Contact forces on a line: energy bounds for AABBC with masses 1 : 4 : 6

Particles on a continuous line, at zero total momentum, have H = Σpᵢ²/2mᵢ − Σgᵢⱼ δ(xᵢ − xⱼ), with ħ = 1, masses m_A = 1, m_B = 4 and m_C = 6, and couplings g_AA = 3, g_AB = 3, g_AC = 4, g_BB = 3 and g_BC = −1. Like particles are bosons. Bound the bottom E of the spectrum of AABBC, and test its stability.

Bounds given as decimals are rounded outwards (lower ones down, upper ones up), and decimal values of ε down. Percentages come from the printed numbers.

Pairs. If the kinetic energy is shared out as Σaᵢⱼpᵢⱼ², with pᵢⱼ conjugate to xᵢ − xⱼ, each attractive pair contributes at least −g²/4a. With μ the reduced mass, the naive a = 1/(8μ) drops the pairs' overall motion, and Hall and Post's a = (mᵢ + mⱼ)/(2μΣm) does not. Their optimized version also mixes spectators' momenta into each pᵢⱼ (particles are numbered alphabetically). Percentages are gaps to the best upper bound, relative to its size.
The attractive pairs AA, AB, AC and BB get a = (1/4, 5/32, 7/48, 1/16) and E ≥ −9 + 4 × (−72/5) + 2 × (−192/7) − 36 = −5511/35 (159%), or a = (1/8, 25/128, 49/192, 1/8) and E ≥ −18 + 4 × (−288/25) + 2 × (−768/49) − 18 ≥ −113.43 (87%). With p₁₂ = (p₁ − p₂)/2, p₁₃ = (p₁ − p₃)/2 − (8/47)p₂ − (21/94)p₄ − (5/47)p₅, p₁₅ = (p₁ − p₅)/2 − (1/5)p₂ − (2/15)(p₃ + p₄) and p₃₄ = (p₃ − p₄)/2, the shares can be a = (0.26928, 0.23653, 0.31197, 0.17756), rounded down, and E ≥ −84.73 (40%).

Orderings. Cut space into the orderings of the particles, and split each contact's g into shares y and y′ for the two orderings that meet there. In one ordering, give the particles numbers u that step up by y from left to right. Completing the squares |∂ᵢΨ + 2mᵢuᵢΨ|², with Σmu shifted to 0, absorbs those shares and leaves the energy ε = −2[Σmu² − (Σmu)²/Σm], so E ≥ min ε. One choice is y = g/2. Another is Barta's, 2mᵢuᵢ = −∂ᵢ ln ψ for ψ = exp(−Σκᵢⱼ|xᵢ − xⱼ|) with κ = μg, and then ε is ψ's local energy. Mirror images are counted together.
Here κ = 3/2 (AA), 12/5 (AB), 24/7 (AC), 6 (BB) and −12/5 (BC).
ordering | ε for y = g/2 | 2mu from ψ | its ε
AABBC | −1455/32 | −681/70, −471/70, 6/5, 66/5, 72/35 | −92.28
AABCB | −543/32 | −681/70, −471/70, 6/5, 48/7, 42/5 | −82.88
AACBB | −1311/32 | −681/70, −471/70, 408/35, −18/5, 42/5 | −91.73
ABABC | −519/8 | −681/70, −18/5, −27/14, 66/5, 72/35 | −72.94
ABACB | −735/8 | −681/70, −18/5, −27/14, 48/7, 42/5 | −63.55
ABBAC | −5271/32 | −681/70, −18/5, 42/5, 201/70, 72/35 | −62.24
ABBCA | −951/32 | −681/70, −18/5, 42/5, −24/5, 681/70 | −107.01
ABCAB | −591/8 | −681/70, −18/5, 0, 69/14, 42/5 | −69.91
ABCBA | −8 | −681/70, −18/5, 0, 18/5, 681/70 | −97.89
ACABB | −339/2 | −681/70, 24/5, 9/70, −18/5, 42/5 | −59.70
ACBAB | −447/8 | −681/70, 24/5, −42/5, 69/14, 42/5 | −79.03
BAABC | −3399/32 | −42/5, −69/14, −27/14, 66/5, 72/35 | −44.96
BAACB | −4479/32 | −42/5, −69/14, −27/14, 48/7, 42/5 | −35.57
BABAC | −1743/8 | −42/5, −69/14, 42/5, 201/70, 72/35 | −34.27
BACAB | −212 | −42/5, −69/14, 0, 69/14, 42/5 | −41.94
BBAAC | −7647/32 | −42/5, 18/5, −9/70, 201/70, 72/35 | −14.93
Halving is limited by BBAAC, where u = (0, 3/2, 3, 9/2, 13/2) and E ≥ −2[1167/4 − (105/2)²/16] = −7647/32 (293%). Barta's choice is limited by ABBCA, and gives E ≥ −107.01 (76%).

Best shares. Maximizing min ε, with y + y′ ≥ g at each contact, is a convex problem, whose solution is rounded here. The last column compares its multipliers with the orderings' probabilities in the best one-term trial state, each rounded so that they add up to 1.
ordering | y | ε | probability
AABBC | 1.5, 2.57, 1.5, −1.27 | −64.91 | 0.093 / 0.064
AABCB | 1.5, 3.13, 0.31, 0.27 | −64.71 | 0.032 / 0.045
AACBB | 1.5, 3.4, −1.31, 1.5 | −64.75 | 0.108 / 0.074
ABABC | 3.01, 0.43, 2.26, −1.42 | −64.53 | 0.078 / 0.060
ABACB | 3.55, −0.13, 1.75, 0.42 | −64.82 | 0.029 / 0.043
ABBAC | 3.16, 1.5, 0.74, −0.02 | −64.83 | 0.089 / 0.099
ABBCA | 3.13, 1.5, −1.33, 4.02 | −64.90 | 0.155 / 0.099
ABCAB | 3.54, 0.5, 2.25, −0.64 | −64.63 | 0.034 / 0.048
ABCBA | 3.64, 0.33, 0.33, 3.64 | −64.79 | 0.024 / 0.034
ACABB | 3.9, 0.6, 0.09, 1.5 | −64.88 | 0.097 / 0.102
ACBAB | 3.94, −1.5, 2.91, −0.13 | −64.68 | 0.094 / 0.070
BAABC | −0.01, 1.5, 2.24, −1.48 | −64.75 | 0.042 / 0.043
BAACB | −0.55, 1.5, 1.78, 0.48 | −64.61 | 0.018 / 0.030
BABAC | −0.16, 2.6, 0.76, 0.06 | −64.80 | 0.048 / 0.070
BACAB | −0.54, 2.22, 2.22, −0.54 | −64.88 | 0.011 / 0.017
BBAAC | 1.5, 0.4, 1.5, 0.1 | −64.93 | 0.048 / 0.102
So E ≥ −64.93, and with six decimals in y, E ≥ −64.79 (6.7%, 0.1 s).

Upper bounds. The state exp(−Σ c × gap between neighbours) is continuous if each rate c depends only on the two groups that the gap separates, and an ordering then has weight Π1/c, as does its mirror image.
Barta's ψ has c = 681/70 (A|ABBC), 42/5 (B|AABC), 72/35 (C|AABB), 576/35 (AA|BBC), 933/70 (AB|ABC), 69/14 (AC|ABB), 24/5 (BB|AAC) and 534/35 (BC|AAB), and the weighted mean of its unrounded ε gives E ≤ −42.23. Rates (8.5, 12, 8.5, 15, 16, 11, 11, 18) give −59.20, and a sum of six such terms gives −60.73 (11 s).

Result. The same method bounds the fragments, whose energies are the break-up thresholds. For the whole cluster, −64.79 ≤ E ≤ −60.73. The thresholds obey E(AABB) ≥ −41.72, E(AABC) ≥ −34.32, E(ABBC) ≥ −30.79 and E(AAC) + E(BB) ≥ −29.67, and the rest are no lower than the last, so AABBC is stable by at least 19.